An SU(N) antiferromagnet on a graph of seven sites and nine bonds

Each site has one of N colours A, B, …, and Pᵢⱼ swaps two sites. Enclose the lowest eigenvalue E₀ of
  (a) H = P₁₂ + P₁₃ + P₂₃ + P₂₄ + P₃₄ + P₃₅ + P₄₅ + P₅₆ + P₆₇, with N = 3
  (b) H = 4P₁₂ + 4P₁₃ + 4P₂₃ + 4P₂₄ + 2P₃₄ + 4P₃₅ + P₄₅ + 4P₅₆ + 4P₆₇, with N = 4
  (c) H = 3P₁₂ + 4P₁₃ + 4P₂₃ + 2P₂₄ + 4P₃₄ + 4P₃₅ + 4P₄₅ + 4P₅₆ + 3P₆₇, with N = 3
  (d) H = 4P₁₂ + 4P₁₃ + 3P₂₃ + 3P₂₄ + 3P₃₄ + P₃₅ + 3P₄₅ + 3P₅₆ + 4P₆₇, with N = 3

Bounds are rounded outwards (lower ones down, upper ones up). Percentages come from the rounded numbers as printed.

(a) Each swap is ±1, so E₀ ≥ −9. A group of sites is classified by Young diagrams of at most N rows, written by their row lengths. The sum of the swaps of a new site with the group equals the content of the new box, its column minus its row (Jucys and Murphy). Too few colours forbid the lowest contents. The swaps of two new sites with a group add up to their two contents minus their own swap, which must be 1 if their boxes share a row and −1 if they share a column. Split H into the left sides of
  (1/2)(P₁₂ + P₁₃ + P₂₄ + P₃₄) ≥ −1: adding 1 and 4 to {2, 3} gives at least 1 − 2 − 1 from (1, 1), −1 + 0 − 1 from (2)
  (1/2)(P₁₂ + P₂₃ + P₂₄) ≥ −1: site 2's box has content at least 1 − N = −2
  (1/2)(P₁₃ + P₂₃ + P₃₄) ≥ −1: site 3's box has content at least −2
  P₃₅ + P₄₅ + P₅₆ ≥ −2: site 5's box has content at least −2
  P₆₇ ≥ −1
The shared terms add up: 1/2 + 1/2 = 1 for P₁₂, P₁₃, P₂₄, P₃₄, P₂₃. So E₀ ≥ −6.

For an upper bound, take the antisymmetric states of colours ABC on sites 1, 2 and 3; AB on sites 4 and 5; AC on sites 6 and 7. A swap is −1 within a group, and between groups its mean is the chance that the two colours agree. So ⟨H⟩ = −1 − 1 − 1 + 1/3 + 1/3 + 1/3 − 1 + 1/4 − 1 = −15/4 = −3.75.

Hence −6 ≤ E₀ ≤ −3.75, a gap of 33% of the trial energy's depth below the spectrum's mean (at 3). Numerically (uncertified) E₀ ≈ −5.0203, so the upper bound has 56% of the slack.

(b) Each swap is ±1, so E₀ ≥ −31. Split H into the left sides of
  P₂₃ + P₂₄ + P₃₅ + P₄₅ ≥ −4: adding 2 and 5 to {3, 4} gives at least −2 − 3 + 1 from (1, 1), −1 + 0 − 1 from (2)
  2(P₁₃ + P₂₃ + P₃₄ + P₃₅) ≥ −6: site 3's box has content at least −3
  4P₁₂ + 2P₁₃ + P₂₃ + 3P₂₄ + P₃₅ + 4P₅₆ + 4P₆₇ ≥ −19
Here 2 + 2 = 4 for P₁₃; 1 + 1 + 2 = 4 for P₂₃, P₃₅; 3 + 1 = 4 for P₂₄. So E₀ ≥ −29.

For an upper bound, take the antisymmetric states of colours ABCD on sites 1, 2, 3 and 4; ABC on sites 5, 6 and 7. So ⟨H⟩ = 4·(−1) + 4·(−1) + 4·(−1) + 4·(−1) + 2·(−1) + 4·(1/4) + 1/4 + 4·(−1) + 4·(−1) = −99/4 = −24.75.

Hence −29 ≤ E₀ ≤ −24.75, a gap of 13% of the trial energy's depth below the spectrum's mean (at 31/4).

(c) Each swap is ±1, so E₀ ≥ −32. Split H into the left sides of
  P₁₂ + P₁₃ + P₂₄ + P₃₄ ≥ −2: adding 1 and 4 to {2, 3} gives at least 1 − 2 − 1 from (1, 1), −1 + 0 − 1 from (2)
  P₁₂ + P₂₃ + P₂₄ ≥ −2: site 2's box has content at least −2
  3(P₁₃ + P₂₃ + P₃₄) ≥ −6: site 3's box has content at least −2
  4(P₃₅ + P₄₅ + P₅₆) ≥ −8: site 5's box has content at least −2
  P₁₂ + 3P₆₇ ≥ −4
Here 1 + 1 + 1 = 3 for P₁₂; 1 + 3 = 4 for P₁₃, P₃₄, P₂₃; 1 + 1 = 2 for P₂₄. So E₀ ≥ −22.

For an upper bound, take the antisymmetric states of colours ABC on sites 1, 2 and 3; ABC on sites 4, 5 and 6; A on site 7. So ⟨H⟩ = 3·(−1) + 4·(−1) + 4·(−1) + 2·(1/3) + 4·(1/3) + 4·(1/3) + 4·(−1) + 4·(−1) + 3·(1/3) = −44/3 ≤ −14.6666.

Hence −22 ≤ E₀ ≤ −14.6666, a gap of 29% of the trial energy's depth below the spectrum's mean (at 32/3). Numerically E₀ ≈ −18.3752, so the upper bound has 51% of the slack.

(d) Each swap is ±1, so E₀ ≥ −28. Split H into the left sides of
  (3/2)(P₁₂ + P₁₃ + P₂₄ + P₃₄) ≥ −3: adding 1 and 4 to {2, 3} gives at least 1 − 2 − 1 from (1, 1), −1 + 0 − 1 from (2)
  (3/2)(P₁₂ + P₂₃ + P₂₄) ≥ −3: site 2's box has content at least −2
  (3/2)(P₁₃ + P₂₃ + P₃₄) ≥ −3: site 3's box has content at least −2
  P₃₅ + P₄₅ + P₅₆ ≥ −2: site 5's box has content at least −2
  P₁₂ + P₁₃ + 2P₄₅ + 2P₅₆ + 4P₆₇ ≥ −10
Here 1 + 3/2 + 3/2 = 4 for P₁₂, P₁₃; 2 + 1 = 3 for P₄₅, P₅₆; 3/2 + 3/2 = 3 for P₂₄, P₃₄, P₂₃. So E₀ ≥ −21.

For an upper bound, take the antisymmetric states of colours ABC on sites 1, 2 and 3; AB on sites 4 and 5; BC on sites 6 and 7. So ⟨H⟩ = 4·(−1) + 4·(−1) + 3·(−1) + 3·(1/3) + 3·(1/3) + 1/3 + 3·(−1) + 3·(1/4) + 4·(−1) = −179/12 ≤ −14.9166.

Hence −21 ≤ E₀ ≤ −14.9166, a gap of 25% of the trial energy's depth below the spectrum's mean (at 28/3). Numerically E₀ ≈ −17.6851, so the lower bound has 54% of the slack.